A three-state model of the C6–C7 spin correlation in 1H-azepine, bounded by hand

1H-Azepine, C₆H₇N, is the planar ring NH–CH–CH–CH–CH–CH–CH, numbered 1 to 7 in that order. The ring atoms lie on a circle in the yz plane, with z pointing from its centre to N1 and numbers increasing from +z towards +y, and outside bonds are radial. Its bonds, and their symmetric copies, are N1–C2 = 1.39, C2–C3 = 1.35, C3–C4 = 1.48, C4–C5 = 1.35, N–H = 1.01 and C–H = 1.09 Å. Take the Coulomb Hamiltonian Ĥ of 8 π electrons (42 more are frozen) in 7 orbitals: π₁² π₂² π₃² π₄² of Hartree–Fock (RHF) in cc-pVDZ, and the 3 virtual π combinations closest to the STO-3G space. A is the C6–C7 spin correlation, the scalar product of the π spins on the two atoms, averaged over its C₂v images. Atomic orbitals are the valence STO-3G functions, projected on the active orbitals and Löwdin-orthogonalized.

Keep only the RHF determinant Φ and the normalized parts π₃ π₄ → π₅ π₆ of ĤΦ and π₂ → π₆ of AΦ. In that order, rounding defines a finite model. With rows separated by semicolons, the energy above Φ's, in 0.01 Eh, is
H = [0, 9, 0; 9, 84, 3; 0, 3, 57],
and A = −0.3099 + 0.01B, with
B = [0, 8, 7; 8, 24, −2; 7, −2, 13].
Enclose ⟨B⟩ in the lowest eigenvector ψ of H, whose eigenvalue is E₀. Bounds are rounded outwards.

The bounds on s² and 2sΔ, and the second proof's energy U, are rounded up before they are used. Widths and the percentage come from the printed numbers.

Without its first row and column, H has Gershgorin discs that start at 84 − 3 = 81 and 57 − 3 = 54. By interlacing, its second eigenvalue is at least β = 54. The discs of B give −15 ≤ B ≤ 34. A trial vector with mean energy U and variance σ² is within an angle of ψ whose sine s obeys s² ≤ σ²/(σ² + (β − U)²). If B has mean b and variance Δ² in it, splitting ψ along and across it gives b − 2sΔ − s²(b + 15) ≤ ⟨B⟩ ≤ b + 2sΔ + s²(34 − b).

Φ itself has U = b = 0, σ² = 9² = 81 and Δ² = 8² + 7² = 113. So s² ≤ 81/(81 + 54²) ≈ 0.0271, 2sΔ ≤ 3.50, and ⟨B⟩ lies in [−4.0, 4.5].

First-order perturbation theory gives (1, −9/84, 0/57), and 20 times that rounds to v = (20, −2, 0). Then v·v = 404, Hv = (−18, 12, −6) and Bv = (−16, 112, 144), so U = −384/404 ≈ −0.950495, σ² = 504/404 − U² ≈ 0.34408, b = −544/404 ≈ −1.347 and Δ² = 33536/404 − b² ≈ 81.20. So s² ≤ 0.34408/(0.34408 + 54.95²) ≈ 0.000114, 2sΔ ≤ 0.193, and ⟨B⟩ lies in [−1.55, −1.14].

Correcting each entry but the first by its residual over H_ii − U gives (20, −2 − 10.1/85, 6/58), and 5 times that rounds to v = (100, −11, 1). Then v·v = 10122, Hv = (−99, −21, 24) and Bv = (−81, 534, 735), so U = −9645/10122 ≈ −0.952875, σ² = 10818/10122 − U² ≈ 0.16079, b = −13239/10122 ≈ −1.308 and Δ² = 831942/10122 − b² ≈ 80.48. So s² ≤ 0.16079/(0.16079 + 54.953²) ≈ 5.33×10⁻⁵, 2sΔ ≤ 0.131, and ⟨B⟩ lies in [−1.44, −1.17].

Correcting each entry but the first by its residual over H_ii − U gives (100, −11 + 31.5/85, 1 − 25/58), and 5 times that rounds to v = (500, −53, 3). Then v·v = 252818, Hv = (−477, 57, 12) and Bv = (−403, 2722, 3645), so U = −241485/252818 ≈ −0.95517329, σ² = 230922/252818 − U² ≈ 0.0010362, b = −334831/252818 ≈ −1.324 and Δ² = 20857718/252818 − b² ≈ 80.75. So s² ≤ 0.0010362/(0.0010362 + 54.955²) ≈ 3.44×10⁻⁷, 2sΔ ≤ 0.0106, and ⟨B⟩ lies in [−1.336, −1.313].

A second proof needs no gap. If H + λB − L is positive, its mean in ψ gives λ⟨B⟩ ≥ L − E₀ ≥ L − U, with U = −0.95517 from the last v. Each L is just under the lowest eigenvalue of H + λB, found numerically, at the best of 12 round λ of each sign. For λ = 0.005 and L = −0.96189 that matrix is [0.96189, 9.04, 0.035; 9.04, 85.08189, 2.99; 0.035, 2.99, 58.02689]. Eliminating from the last row up, exactly but shown rounded, leaves [0.961869, 9.038197; 9.038197, 84.927822], and finally 0.961869 − 9.038197²/84.927822 ≈ 5×10⁻⁶. All pivots are positive, so ⟨B⟩ ≥ (−0.96189 + 0.95517)/0.005 = −1.344.

For λ = −0.005 and L = −0.94856 that matrix is [0.94856, 8.96, −0.035; 8.96, 84.82856, 3.01; −0.035, 3.01, 57.88356]. Eliminating from the last row up, exactly but shown rounded, leaves [0.948539, 8.96182; 8.96182, 84.672037], and finally 0.948539 − 8.96182²/84.672037 ≈ 6×10⁻⁶. All pivots are positive, so ⟨B⟩ ≤ (−0.94856 + 0.95517)/(−0.005) = −1.322.

The two intervals are about equally wide. Together they put ⟨B⟩ in [−1.336, −1.322], and this model's ⟨A⟩ in [−0.32326, −0.32312]. Diagonalization (uncertified) gives E₀ = −0.95519, a second eigenvalue of 56.7 against β = 54, and ⟨B⟩ = −1.333, of whose size the width is 1.1%. With all ¹A₁ states of these orbitals, ⟨A⟩ would be −0.424; the bounds cover neither the truncation nor the rounding.